Magnetization steps of spins 5/2 on a singly bridged pair of tetrahedra

All 8 sites have spin s = 5/2. H = Σ J Sᵢ·Sⱼ over 13 bonds:
J = 1 on 1–2, 1–3, 1–4, 2–3, 2–4, 3–4, 4–5, 5–6, 5–7, 5–8, 6–7, 6–8, 7–8
Bound the lowest energy E(S) of each total spin. With M the total Sᶻ, which M are provably the ground state's in H − hM?

Bounds on E(S) are rounded outwards (lower ones down, upper ones up), and the largest ε is rounded up. Gaps, steps and percentages come from the printed numbers.

The polarized state has E(20) = 13×6.25 = 81.25. A magnon Σ uᵢS⁻ᵢ lowers this by ε if εuᵢ = Σⱼ J sⱼ(uᵢ − uⱼ). Here Σⱼ J sⱼ is 7.5 on {1,2,3,6,7,8} and 10 on {4,5}, which leads to ε(ε − 10)⁵(ε² − 15ε + 25/2) = 0. The largest ε is the top root of ε² − 15ε + 25/2, just under 14.1144. With each spin split into 2s spins 1/2, magnons are bosons whose hard cores and SᶻSᶻ repulsion (J > 0) only raise the energy, so E(20 − k) ≥ 81.25 − 14.1144k, and ε is the saturation field.

For S = 15, split H − 8M into solvable pieces, whose minima add up to a lower bound. S(A) sums the spins on the sites A, and a ⊗ b → c gives the sizes of two spins and of their sum. M′ is a piece's own M:
  S₄·S₅ is least at 5/2 ⊗ 5/2 → 0: −8.75
  0.5 S(1,2,3,4)² − 8M′ is least at spin 7: 0.5×56 − 8×7 = −28; likewise S(5,6,7,8)²
The pieces' fields total 8 on every site. Subtract the squares' s(s+1) terms, 35. The sum is −8.75 − 2×28 − 35 = −99.75, so at M = S, E(S) ≥ −99.75 + 8S.

A moment bound minimizes ⟨H⟩ requiring only ⟨O†O⟩ ≥ 0 for spin polynomials O of a given degree (at degree 3, scalars and vectors on connected sites), and that S² acts as S(S+1) in the moments used. From degree 2 it also uses two facts about a sector's lowest state: ⟨[H, Sᵢ·Sⱼ×Sₖ]⟩ = 0, and ⟨[O, [H, O]]⟩ ≥ 0 for O = Σ c Sᵢ·Sⱼ. At S = 15 the sizes are 5 (<0.1 s), 37 (<0.1 s) and 111 (0.1 s) moments. Certified bounds on E(S), with the pieces retuned for each S:
S | multiplets | magnons ≥ | pieces ≥ | degree 1 ≥ | degree 2 ≥ | degree 3 ≥ | trial ≤
19 | 7 | 67.13 | 66.25 | 54.16 | 67.07 | 67.13 | 67.14
18 | 28 | 53.02 | 52.25 | 42.95 | 54.04 | 54.17 | 54.18
17 | 84 | 38.90 | 40.25 | 32.97 | 42.18 | 42.38 | 42.40
16 | 210 | 24.79 | 29.25 | 24.24 | 31.49 | 31.80 | 31.82
15 | 462 | 10.67 | 20.25 | 16.24 | 21.99 | 22.45 | 22.48
14 | 916 | −3.44 | 12.25 | 8.74 | 13.82 | 14.33 | 14.43
13 | 1660 | −17.56 | 5.25 | 1.74 | 6.51 | 6.98 | 7.18
12 | 2779 | −31.67 | −1.75 | −4.76 | −0.18 | 0.19 | 0.42
11 | 4333 | −45.78 | −7.75 | −10.76 | −6.36 | −6.06 | −5.99
10 | 6328 | −59.90 | −13.75 | −16.26 | −12.02 | −11.75 | −11.66
9 | 8680 | −74.01 | −18.75 | −21.26 | −17.18 | −16.93 | −16.85
8 | 11,200 | −88.13 | −23.75 | −25.76 | −21.83 | −21.60 | −21.52
7 | 13,600 | −102.24 | −27.75 | −29.76 | −25.97 | −25.75 | −25.66
6 | 15,520 | −116.36 | −31.75 | −33.26 | −29.59 | −29.40 | −29.35
5 | 16,576 | −130.47 | −34.75 | −36.26 | −32.70 | −32.52 | −32.45
4 | 16,429 | −144.59 | −37.75 | −38.76 | −35.29 | −35.14 | −35.09
3 | 14,875 | −158.70 | −39.75 | −40.76 | −37.36 | −37.23 | −37.18
2 | 11,900 | −172.81 | −41.75 | −42.26 | −38.90 | −38.81 | −38.76
1 | 7700 | −186.93 | −42.75 | −43.26 | −39.91 | −39.86 | −39.78
0 | 2666 | −201.04 | −43.75 | −43.76 | −40.41 | −40.38 | −40.26

Relative to the spectrum's width, about 81.25 + 40.26 = 121.51, the worst gaps to the trial energies are 132% for magnons (at S = 0), 2.9% for pieces (at S = 0), 11% for degree 1 (at S = 19), 0.55% for degree 2 (at S = 13) and 0.19% for degree 3 (at S = 12).

M = S is lowest wherever its trial energy − hS is below the lower bound − hS′ of every other spin S′. That proves these steps below saturation:
  M = 0 between h = 0 and −39.86 + 40.26 = 0.4
  M = 1 between h = −39.78 + 40.38 = 0.6 and −38.81 + 39.78 = 0.97
  M = 2 between h = −38.76 + 39.86 = 1.1 and −37.23 + 38.76 = 1.53
  M = 3 between h = −37.18 + 38.81 = 1.63 and −35.14 + 37.18 = 2.04
  M = 4 between h = −35.09 + 37.23 = 2.14 and −32.52 + 35.09 = 2.57
  M = 5 between h = −32.45 + 35.14 = 2.69 and −29.4 + 32.45 = 3.05
  M = 6 between h = −29.35 + 32.52 = 3.17 and −25.75 + 29.35 = 3.6
  M = 7 between h = −25.66 + 29.4 = 3.74 and −21.6 + 25.66 = 4.06
  M = 8 between h = −21.52 + 25.75 = 4.23 and −16.93 + 21.52 = 4.59
  M = 9 between h = −16.85 + 21.6 = 4.75 and −11.75 + 16.85 = 5.1
  M = 10 between h = −11.66 + 16.93 = 5.27 and −6.06 + 11.66 = 5.6
  M = 11 between h = −5.99 + 11.75 = 5.76 and 0.19 + 5.99 = 6.18
  M = 12 between h = 0.42 + 6.06 = 6.48 and 6.98 − 0.42 = 6.56
  M = 13 between h = 7.18 − 0.19 = 6.99 and 14.33 − 7.18 = 7.15
  M = 14 between h = 14.43 − 6.98 = 7.45 and 22.45 − 14.43 = 8.02
  M = 15 between h = 22.48 − 14.33 = 8.15 and 31.8 − 22.48 = 9.32
  M = 16 between h = 31.82 − 22.45 = 9.37 and 42.38 − 31.82 = 10.56
  M = 17 between h = 42.4 − 31.8 = 10.6 and 54.17 − 42.4 = 11.77
  M = 18 between h = 54.18 − 42.38 = 11.8 and 67.13 − 54.18 = 12.95
  M = 19 between h = 67.14 − 54.17 = 12.97 and 81.25 − 67.14 = 14.11
The widest of these, at 4/5 of the full M, spans 8.4% of the saturation field.